Bounds on the lowest ²Σ⁺ and ⁴Σ⁺ levels of LiHeH₂⁴⁺ (line, R = 1.25 bohr)

Three electrons move in the continuum around fixed nuclei: Li, H(1), H(2) and He lie on a line in that order, with spacing R, where R = 1.25. In atomic units Ĥ = h₁ + h₂ + h₃ + 1/r₁₂ + 1/r₁₃ + 1/r₂₃, with h = −∇²/2 − 3/r_Li − 1/r_H(1) − 1/r_H(2) − 2/r_He. Energies omit the nuclear repulsion, 1/1.25 + 2/1.25 + 3/1.25 + 2/2.5 + 3/2.5 + 6/3.75 = 8.4. The point group is C∞v, of whose rotations about the z axis only multiples of 45° are used to sort the states. In each of the sectors ²Σ⁺ (totally symmetric) and ⁴Σ⁺, the levels are E₀ ≤ E₁ ≤ …, with each multiplet counted once. Enclose E₀.

Bounds are rounded outwards (lower ones and ρ down, upper ones up). Percentage gaps come from the printed numbers.

The simplest bound unites the centres. With the hydrogen-like g_A = −∇²/2 − 7/r_A, h = (3/7)g_Li + (1/7)g_H(1) + (1/7)g_H(2) + (2/7)g_He, so dropping the repulsion and filling each g's shells gives at least −55.125 for doublets (1s² 2s) and −36.75 for quartets (1s 2s 2p). The states of h below −1.48 are counted by the eigenvalues above 1 of its Birman–Schwinger kernel. Expanding that in 1540 Sturmians, with a bound on the rest, shows that eigenvalue number 18 is at most 0.976, so there are only 17: 7×σ + 4×π + δ. Gaussian orbitals |i⟩ approximate those, and 3×σ + 2×π more allow for correlation. Bounds on their residuals prove h ≥ Σ eᵢ|i⟩⟨i| − 1.48(1 − P), where P projects on all 24. These are the main ones used below, with their radius about the centre of charge, their mean inverse distance from each kind of centre (which shows where they sit) and their e:

orbital | √⟨r²⟩ | ⟨1/r_Li⟩ | ⟨1/r_H(1)⟩ | ⟨1/r_H(2)⟩ | ⟨1/r_He⟩ | e
1σ | 1.65 | 2.96 | 0.85 | 0.41 | 0.27 | −6.267
2σ | 1.80 | 0.38 | 0.67 | 1.13 | 1.46 | −4.223
3σ | 1.54 | 0.71 | 1.22 | 0.78 | 0.93 | −3.713
1π | 1.84 | 0.75 | 0.72 | 0.50 | 0.33 | −2.746
4σ | 1.8 | 0.64 | 0.83 | 1.06 | 0.85 | −2.653
5σ | 2.6 | 0.79 | 0.52 | 0.37 | 0.26 | −2.332
1δ | 2.6 | 0.42 | 0.47 | 0.41 | 0.32 | −1.755

Without repulsion a configuration has its bare energy, the sum of its e. Bazley's projection restores part of the repulsion: by Cauchy–Schwarz, 1/r₁₂ is at least the operator that is (Q r₁₂ Q)⁻¹ on a set Q of orbital pairs and 0 elsewhere. One use of it is to split Ĥ into pairs, as half the sum of hᵢ + hⱼ + 2/rᵢⱼ. Each term is then above −9.841 (³Σ⁺) as a triplet and −9.856 (¹Σ⁺) as a singlet. That gives (3/4)(−9.841 − 9.856) ≥ −14.773 for doublets, which have on average 3/2 pairs of each kind, and (3/2)(−9.841) ≥ −14.762 for quartets, whose three pairs are all triplets. With the three projected repulsions kept together, a state with an electron outside P is only known to lie above the other two electrons' bound plus that electron's −1.48. That is a ceiling on the bounds, at −11.005 − 1.48 = −12.485 for doublets and −10.152 − 1.48 = −11.632 for quartets. With all pairs in Q, the sectors with the lowest bounds are:

sector | lowest configuration | bare | configurations | E₀ ≥
²Σ⁺ | (1σ)² 2σ | −6.267 − 6.267 − 4.223 = −16.757 | 736 | −14.569
²Π | (1σ)² 1π | −6.267 − 6.267 − 2.746 = −15.280 | 948 | −12.742
²Δ | (1σ)² 1δ | −6.267 − 6.267 − 1.755 = −14.289 | 533 | ceiling
⁴Σ⁺ | 1σ 2σ 3σ | −6.267 − 4.223 − 3.713 = −14.203 | 285 | −12.825
⁴Π | 1σ 2σ 1π | −6.267 − 4.223 − 2.746 = −13.236 | 426 | −11.917
⁴Δ | 1σ 2σ 1δ | −6.267 − 4.223 − 1.755 = −12.245 | 231 | ceiling
⁴Σ⁻ | 1σ (1π)² | −6.267 − 2.746 − 2.746 = −11.759 | 235 | ceiling

The next bare energies in ²Σ⁺ are (1σ)² 3σ at −16.247, (1σ)² 4σ at −15.187 and (1σ)² 5σ at −14.866. The next bare energies in ⁴Σ⁺ are 1σ 2σ 4σ at −13.143, 1σ 2σ 5σ at −12.822 and 1σ 3σ 4σ at −12.633. With Q limited to pairs of the lowest orbitals (54 s in all), the ceiling and the first two levels' bounds are:

orbitals | ²Σ⁺ ceiling | E₀ ≥ | E₁ ≥ | ⁴Σ⁺ ceiling | E₀ ≥ | E₁ ≥
2 | −12.665 | −14.899 | −14.756 | −11.646 | −13.880 | −12.820
3 | −12.647 | −14.739 | −13.821 | −11.636 | −12.931 | −12.810
5 | −12.644 | −14.737 | −13.818 | −11.636 | −12.931 | −12.810
7 | −12.611 | −14.699 | −13.752 | −11.634 | −12.855 | −12.116
12 | −12.602 | −14.689 | −13.741 | −11.633 | −12.852 | −11.879
17 | −12.599 | −14.686 | −13.733 | −11.633 | −12.846 | −11.833
19 | −12.586 | −14.671 | −13.708 | −11.632 | −12.830 | −11.765
24 | −12.485 | −14.569 | −13.605 | −11.632 | −12.825 | −11.756

For a normalized ψ of K symmetrized correlated Gaussians, λ = ⟨Ĥ⟩ is an upper bound and r = (Ĥ − λ)ψ is the residual. If λ < ρ ≤ E₁, then (Ĥ − E₀)(Ĥ − ρ) ≥ 0, which gives Temple's E₀ ≥ λ − ‖r‖²/(ρ − λ). Even with half its kinetic energy, h is certified to stay above −13. So with T the electrons' kinetic energy and any s > 0, Ĥ + c ≥ (T + s)/2 for c = 39 + s/2. Dividing the product by Ĥ + c discounts the residual's short wavelengths, and gives the weighted bound E₀ ≥ λ − μ(ρ + c)/(ρ − λ) for a certified μ ≥ 2⟨r|(T + s)⁻¹|r⟩. Both norms are rounded up far enough to cover the rounding of λ.

²Σ⁺ has ρ = −13.605, s = 10 and c = 44:

K | λ | ‖r‖² | μ | Temple's bound | weighted bound | seconds
4 | −14.179 | 29.9 | 0.277 | −66.3 | −28.847 | 0.3
8 | −14.292 | 23.0 | 0.129 | −47.8 | −20.000 | 0.8
16 | −14.367 | 16.7 | 0.0627 | −36.3 | −16.869 | 1.7
32 | −14.394 | 10.1 | 0.0202 | −27.2 | −15.173 | 4.6
64 | −14.402 | 6.01 | 0.00599 | −21.95 | −14.631 | 14
128 | −14.4051 | 3.06 | 0.00124 | −18.23 | −14.4523 | 56
256 | −14.40566 | 1.43 | 0.000239 | −16.20 | −14.41474 | 220

In the last row ρ − λ = 0.80066, so the weighted bound subtracts 0.000239·30.395/0.80066 ≤ 0.00908.

⁴Σ⁺ has ρ = −11.756, s = 10 and c = 44:

K | λ | ‖r‖² | μ | Temple's bound | weighted bound | seconds
4 | −12.546 | 22.6 | 0.249 | −41.2 | −22.709 | 0.3
8 | −12.676 | 20.4 | 0.144 | −34.9 | −17.723 | 0.7
16 | −12.745 | 12.8 | 0.0723 | −25.7 | −15.103 | 1.6
32 | −12.778 | 8.49 | 0.0292 | −21.09 | −13.700 | 4.2
64 | −12.791 | 4.76 | 0.00813 | −17.40 | −13.045 | 15
128 | −12.7946 | 2.85 | 0.00213 | −15.54 | −12.8608 | 54
256 | −12.7954 | 1.40 | 0.000435 | −14.15 | −12.8089 | 210

In the last row ρ − λ = 1.0394, so the weighted bound subtracts 0.000435·32.244/1.0394 ≤ 0.0135.

Here are the lower bounds together. In brackets is each one's gap to the best upper bound, relative to the ionization energy (the ion's ground energy, from a separate trial function, less this level's upper bound: −10.850 + 14.405 = 3.555 for ²Σ⁺) and the mean electron repulsion (1.370 for ⁴Σ⁺).

method | ²Σ⁺ | ⁴Σ⁺
united centres | −55.125 (1145%) | −36.75 (1749%)
bare | −16.757 (66%) | −14.203 (103%)
pairs | −14.773 (10%) | −14.762 (144%)
Bazley, 24 orbitals | −14.569 (4.6%) | −12.825 (2.2%)
Temple | −16.20 (50%) | −14.15 (99%)
weighted | −14.41474 (0.26%) | −12.8089 (0.99%)
E₀ ∈ | [−14.41474, −14.40566] | [−12.8089, −12.7954]

⁴Σ⁺ − ²Σ⁺ is in [1.59676, 1.61934], and the first row whose bound on ⁴Σ⁺ proves that order is "bare". Adding 8.4 for the centres puts ²Σ⁺ above −6.015, at least 3.207 above separated ground-state Li⁺ + He⁺ + H⁺ + H⁺ (at most −(3 − 5/16)² − 2 ≤ −9.222, by a screened 1s² trial function). Adding 8.4 for the centres puts ⁴Σ⁺ above −4.409, at least 2.591 above separated ground-state Li²⁺ + He⁺ + H + H⁺ (−9/2 − 2 − 1/2 = −7). The lowest doublet is ²Σ⁺, as the same methods give ²Π ≥ −12.742 and at least −12.485 in every other sector. The lowest quartet is ⁴Σ⁺, as the same methods give ⁴Π ≥ −11.917 and at least −11.632 in every other sector. The last trial functions have these means, which are not bounds (Σ runs over the electrons or their pairs, and equivalent centres are averaged):

state | kinetic energy | r₁₂ | Σ1/rᵢⱼ | Σ1/r_Li | Σ1/r_H(1) | Σ1/r_H(2) | Σ1/r_He
²Σ⁺ | 9.009 | 2.59 | 2.146 | 5.571 | 2.237 | 1.867 | 2.372
⁴Σ⁺ | 8.144 | 2.64 | 1.370 | 3.966 | 2.615 | 2.283 | 2.756